Quantum bond vibrations in a C₁₃H₉ skeleton with one four-membered ring, one five-membered ring and one six-membered ring

In a Su–Schrieffer–Heeger model without Coulomb terms, 13 π electrons in all, each of spin ½, move on 13 carbon atoms, bonded along 1–2–3–4–5–6–7–8–9–10–11–12–13–9, 3–8, 7–10. The one-electron matrix h has −t on each of the 15 bonds, and each t is the coordinate of its own untruncated oscillator, with the potential (t − 1)²/κ and the quantum ω. In units of an unstrained bond's hopping, κ = 0.8 and ω = 0.1. Enclose the ground energy E, counted from the free oscillators' zero-point energy.

Bounds are rounded outwards (lower ones down, upper ones up), and both terms of a bond's energy are rounded so as to lower it. The tables' gaps come from the printed numbers.

At t = 1, det(x + h) = x¹³ − 15x¹¹ + 81x⁹ − 2x⁸ − 201x⁷ + 14x⁶ + 237x⁵ − 28x⁴ − 121x³ + 18x² + 21x − 4. The occupied Hückel levels are −2.575, −1.894, −1.456, −1.192, −0.877, −0.537, −0.201, the last singly, which before rounding give −17.264. A Lewis structure that doubles 2–3, 4–5, 6–7, 8–9, 10–11, 12–13, at t = 1.8, gives E ≤ −6·2.8 = −16.8.

At any geometry the electrons' energy is at least −tr|X|, with X = h − μ, and tr|X| ≤ tr(A + XA⁻¹X)/2 for every matrix A > 0. That is quadratic in the t's, so H lies above a set of softened harmonic oscillators. For μ = 0 and a diagonal A, each atom adds −A/2. A bond gains −ct², with c the mean of 1/A on its two atoms, and its ground energy is −c/(1 − κc) + (ω/2)(√(1 − κc) − 1).
A = 2.3, as in McClelland's bound, gives E ≥ −13·1.15 − 15(0.6667 + 0.0097) = −25.096. Better, take A = 1.7 on the one atom with one bond, 2.2 on the seven atoms with two bonds and 2.6 on the five atoms with three bonds:
one bond of type 1–2: c = 195/374, 1 − κc = 109/187, energy −0.8945 − 0.0119
four bonds of type 2–2: c = 5/11, 1 − κc = 7/11, energy −0.7143 − 0.0102
five bonds of type 2–3: c = 60/143, 1 − κc = 95/143, energy −0.6316 − 0.0093
five bonds of type 3–3: c = 5/13, 1 − κc = 9/13, energy −0.5556 − 0.0084
So E ≥ −(1·1.7 + 7·2.2 + 5·2.6)/2 − 1·0.9064 − 4·0.7245 − 5·0.6409 − 5·0.564 = −24.8789.

From above, relaxing the bonds to t = 1 + κp, with p the bond order, moves the levels to −3.63, −2.80, −2.20, −1.71, −1.45, −0.94, −0.27, at an elastic cost of 4.256. From the unrounded levels, that determinant gives E ≤ −21.486, and mixing in states with one phonon and one electron–hole pair gives E ≤ −21.546 (30 ms). The tables give upper minus lower bound relative to the upper bound's gain over Hückel, here 4.282. The choice A = |X|, with μ at the Fermi level, makes the inequality exact at one geometry, but here μ lies on the half-filled level, so |X| is singular. The first two rows are worked above, and the last bound is a separate certificate with a full matrix A.
A | E ≥ | gap
a number | −25.096 | 83%
by number of bonds | −24.8789 | 78%
optimized (30 ms) | −21.974 | 10%

The optimized A leaves frequencies of 0.18, 0.31, 0.42, 0.53, 0.56, 0.60, 0.62, 0.66, 0.69, 0.72, 0.75, 0.77, 0.79, 0.81, 0.84 times ω. Against the determinant it loses 0.488, 41% of that in the potential's minimum and 59% in zero-point energy, while the phonon admixture gains 0.060. Uncertified:
bonds | relaxed t | mean t in the lower bound
1–2 | 1.75 | 1.74
2–3 | 1.28 | 1.28
3–4 | 1.50 | 1.49
3–8 | 1.46 | 1.46
4–5 | 1.52 | 1.52
5–6 | 1.53 | 1.52
6–7 | 1.51 | 1.50
7–8 | 1.38 | 1.39
7–10 | 1.31 | 1.29
8–9 | 1.34 | 1.32
9–10 | 1.24 | 1.27
9–13 | 1.54 | 1.52
10–11 | 1.57 | 1.54
11–12 | 1.47 | 1.47
12–13 | 1.50 | 1.50

one change | range of relaxed t | E ≥, optimized A | E ≤ | gap
ω = 0.03 | as above | −21.765 | −21.505 | 6.1%
ω = 0.3 | as above | −22.494 | −21.646 | 19%
ω = 0.5 | as above | −22.949 | −21.729 | 27%
ω = 1 | as above | −23.962 | −21.894 | 45%
κ = 0.1 | 1.03 to 1.09 | −17.903 | −17.798 | 20%
κ = 0.2 | 1.07 to 1.18 | −18.494 | −18.333 | 15%
κ = 0.3 | 1.10 to 1.27 | −19.078 | −18.867 | 13%
κ = 1.2 | 1.34 to 2.13 | −24.303 | −23.697 | 9.4%
κ = 1.5 | 1.40 to 2.43 | −26.066 | −25.316 | 9.3%